20 free fermions in an undecomino

A B C · ·
D E F · ·
G H I J K

A to K are unit squares. Spinless fermions fill the lowest 20 levels λₙ of the continuum −∇² in their union, which has hard walls. Bound each level and the total energy. Is Weyl's two-term formula a bound?

Bounds are rounded outwards (lower ones down, upper ones up). Gaps and percentages come from the printed numbers.

With area 11, the Li–Yau bound on the sum is 2π×20²/11 ≥ 228.4. Cutting the region into rectangles, and freeing each side that isn't entirely wall, lowers every level. A rectangle's levels are π² times the sum of (half-waves/length)² along x and y:

piece | size | hard on | levels/π²
ABCDEFGHI | 3×3 | left, bottom, top | (1/6)² + (1/3)² = 5/36; (1/2)² + (1/3)² = 13/36; (1/6)² + (2/3)² = 17/36; (1/2)² + (2/3)² = 25/36; (5/6)² + (1/3)² = 29/36; (1/6)² + 1 = 37/36; (5/6)² + (2/3)² = 41/36; (1/2)² + 1 = 5/4; (7/6)² + (1/3)² = 53/36; (5/6)² + 1 = 61/36; (1/6)² + (4/3)² = 65/36; (7/6)² + (2/3)² = 65/36; (1/2)² + (4/3)² = 73/36; (7/6)² + 1 = 85/36; (3/2)² + (1/3)² = 85/36; (5/6)² + (4/3)² = 89/36; (3/2)² + (2/3)² = 97/36; too high: (1/6)² + (5/3)² = 101/36
JK | 2×1 | right, bottom, top | (1/4)² + 1 = 17/16; (3/4)² + 1 = 25/16; (5/4)² + 1 = 41/16; too high: (1/4)² + 2² = 65/16

Hard partitions raise every level:

piece | size | levels/π²
ABCDEFGHI | 3×3 | (1/3)² + (1/3)² = 2/9; (1/3)² + (2/3)² = 5/9; (2/3)² + (1/3)² = 5/9; (2/3)² + (2/3)² = 8/9; (1/3)² + 1 = 10/9; 1 + (1/3)² = 10/9; (2/3)² + 1 = 13/9; 1 + (2/3)² = 13/9; (1/3)² + (4/3)² = 17/9; (4/3)² + (1/3)² = 17/9; 1 + 1 = 2; (2/3)² + (4/3)² = 20/9; (4/3)² + (2/3)² = 20/9; 1 + (4/3)² = 25/9; (4/3)² + 1 = 25/9; (1/3)² + (5/3)² = 26/9; (5/3)² + (1/3)² = 26/9; (2/3)² + (5/3)² = 29/9; (5/3)² + (2/3)² = 29/9; too high: (4/3)² + (4/3)² = 32/9
JK | 2×1 | (1/2)² + 1 = 5/4; 1 + 1 = 2; too high: (3/2)² + 1 = 13/4

Crouzeix–Raviart levels μₙ on triangles of diameter at most h give 1/λₙ ≤ 1/μₙ + (0.1893h)² (Liu). This proves λ₂₃ ≥ 34.1, which lets the Lehmann–Goerisch method turn 22 piecewise polynomial Ritz functions into lower bounds. Level by level, there are four lower bounds and two upper ones:

n | ≥ cut | ≥ enclosing 5×3 box | ≥ Liu | ≥ Lehmann | ≤ Ritz | ≤ partitioned
1 | 1.37 | 1.49 | 2.16 | 2.17118 | 2.17119 | 2.20
2 | 3.56 | 2.67 | 5.28 | 5.30342 | 5.30343 | 5.49
3 | 4.66 | 4.64 | 5.47 | 5.48267 | 5.48268 | 5.49
4 | 6.85 | 4.78 | 8.32 | 8.36172 | 8.36174 | 8.78
5 | 7.95 | 5.96 | 10.23 | 10.29774 | 10.29775 | 10.97
6 | 10.14 | 7.41 | 10.90 | 10.96016 | 10.96017 | 10.97
7 | 10.48 | 7.93 | 11.52 | 11.58372 | 11.58373 | 12.34
8 | 11.24 | 10.26 | 13.35 | 13.43085 | 13.43087 | 14.26
9 | 12.33 | 10.70 | 14.17 | 14.24578 | 14.24580 | 14.26
10 | 14.53 | 10.96 | 16.21 | 16.31951 | 16.31954 | 18.65
11 | 15.42 | 11.44 | 18.44 | 18.61232 | 18.61235 | 18.65
12 | 16.72 | 13.42 | 18.60 | 18.75743 | 18.75746 | 19.74
13 | 17.82 | 14.25 | 19.60 | 19.73920 | 19.73921 | 19.74
14 | 17.82 | 15.30 | 21.20 | 21.38171 | 21.38177 | 21.94
15 | 20.01 | 16.18 | 21.66 | 21.86090 | 21.86101 | 21.94
16 | 23.30 | 17.94 | 24.66 | 24.89424 | 24.89448 | 27.42
17 | 23.30 | 18.59 | 27.04 | 27.31496 | 27.31560 | 27.42
18 | 24.39 | 19.12 | 27.58 | 27.91308 | 27.91369 | 28.52
19 | 25.29 | 19.73 | 28.09 | 28.47085 | 28.47117 | 28.52
20 | 26.59 | 20.44 | 28.69 | 29.04742 | 29.04814 | 31.81

Below, bracketing sums the cut and partitioned columns, and the finer Liu row and the last row sum theirs. The other rows are separate runs. Rows with a polynomial degree use Lehmann–Goerisch and Ritz, on meshes that are plain or graded towards the re-entrant corners. Liu's totals are compared with the last upper bound.

method | size | total ≥ | total ≤ | gap/upper | time
bracketing | 2 and 2 pieces | 293 | 350 | 16% | –
Liu, h = 0.35 | 496 edges | 296.1 | – | 12% | 60 ms
Liu, h = 0.088 | 8320 edges | 333.1 | – | 0.91% | 1.3 s
degree 2 | 145 functions | no bound, as Ritz value 22 is 34.19 | 349.9 | – | 8 ms
degree 3 | 349 functions | 333.6 | 336.9 | 0.98% | 30 ms
degree 3, graded | 451 functions | 334.1 | 336.8 | 0.80% | 40 ms
degree 5, graded | 1601 functions | 336.1488 | 336.1518 | 0.00089% | 0.1 s

With perimeter 16, Weyl's (11λ − 16√λ)/(4π) = n − 1/2 gives 3.15, 4.95, 6.59, 8.15, 9.66, 11.1, 12.6, 14.0, 15.4, 16.8, 18.2, 19.6, 20.9, 22.3, 23.6, 25.0, 26.3, 27.6, 29.0, 30.3. It is over 0.6% too high for n = 1, 3, 6, 7, 8, 9, 10, 12, 13, 14, 15, 19 and 20 and over 0.6% too low for n = 2, 4, 5, 11, 17 and 18, so it bounds the levels from neither side. Its total is 345.